A one-dimensional cluster ABC with contact forces

The real line holds one particle A of mass 1, one particle B of mass 9 and one particle C of mass 1. H = Σpᵢ²/2mᵢ + Σgᵢⱼδ(xᵢ − xⱼ) over three pairs (ħ = 1), where g(AB) = −1, g(AC) = −4 and g(BC) = −4. Is ABC stable, and where is the bottom E of its spectrum?

Decimal bounds, including those on the margin of stability, are rounded outwards (lower ones down, upper ones up). Percentages come from the printed bounds.

A pair of reduced mass μ has the cusp exp(−κ|x|), with κ = −μg: κ(AB) = 1 × 9/10 = 9/10, κ(AC) = 4 × 1/2 = 2 and κ(BC) = 4 × 9/10 = 18/5. So AB is bound at −½ × 9/10 × 1 = −9/20, AC is bound at −½ × 2 × 4 = −4 and BC is bound at −½ × 18/5 × 4 = −36/5.

Hall–Post: the internal kinetic energy is the sum of the pairs' relative ones with weights (mᵢ + mⱼ)/11, and each weight divides that pair's energy. That gives E ≥ −(9/20)/(10/11) − 4/(2/11) − (36/5)/(10/11) = −6083/200 = −30.4150.

Barta: E is at least the least Hψ/ψ of any positive ψ. The product ψ of the three cusps cancels every δ, and decays in each gap at the rate a = Σκ of the pairs spanning it. With vᵢ = −∂ᵢ ln ψ/mᵢ, the three orderings up to reflection have
ordering | a | v | Hψ/ψ = −Σ½mv² | probability
ABC | 29/10, 28/5 | −29/10, −3/10, 28/5 | −841/200 − 81/200 − 392/25 = −2029/100 | 9/26
ACB | 29/10, 9/2 | −29/10, −8/5, 1/2 | −841/200 − 32/25 − 9/8 = −661/100 | 28/65
BAC | 9/2, 28/5 | −1/2, −11/10, 28/5 | −9/8 − 121/200 − 392/25 = −1741/100 | 29/130
The least value, in ABC, proves E ≥ −2029/100 = −20.2900. The probabilities go as 1/Πa, and averaging gives E ≤ −17881/1300 ≤ −13.7546.

The v need not be a gradient. Squaring ∂ᵢ + mᵢvᵢ proves E ≥ −max Σ½mv² whenever the separation speeds of two neighbours, before and after their exchange, add up to at least −2g: 2 for AB, 8 for AC and 8 for BC. The optimum rounds to this, with v reversed and negated in mirror images.
ordering | v | Σ½mv²
ABC | −2.58, −0.24, 4.7 | 14.6324
ACB | −4.35, −2.32, 0.74 | 14.61665
BAC | −0.48, −0.82, 5.15 | 14.63425
In ABC, for instance, AB has 2.34 − 0.34 = 2 with BAC and BC has 4.94 + 3.06 = 8 with ACB. Hence E ≥ −14.63425.

For an upper bound, let the rate in a gap depend freely on the two groups that it separates: a = 3.3 for A–BC, 5.2 for B–AC and 5.2 for C–AB.
ordering | probability, rounded to sum to 1 | v | Σ½mv² | contacts Σga
ABC | 0.3796 | −3.3, −19/90, 5.2 | 19.17 | −3.3 − 20.8 = −24.1
ACB | 0.3796 | −3.3, −1.9, 26/45 | 8.752 | −13.2 − 20.8 = −34
BAC | 0.2408 | −26/45, 0, 5.2 | 15.02 | −5.2 − 20.8 = −26
The unrounded entries give E ≤ −14.1003, and sums of 3, 8 and 24 such functions give −14.1838, −14.2769 and −14.2924 (0.76 s).

Against E ≤ −14.2924, relative gaps are 113% for Hall–Post, 42% for Barta and 2.3% for the unrounded v, whose bound is −14.6281 (10 ms). Uncertified, the optimum's multipliers (and the trial state) give probability 0.435 (0.407) to ABC, 0.306 (0.354) to ACB and 0.259 (0.239) to BAC, while ⟨δ⟩ is 2.24 (2.42) for AB, 2.67 (2.55) for AC and 4.09 (3.99) for BC.

Thresholds are −36/5 for A + BC, −4 for B + AC and −9/20 for C + AB. So ABC is stable, by at least 7.0924 and at most 7.4281, against A + BC.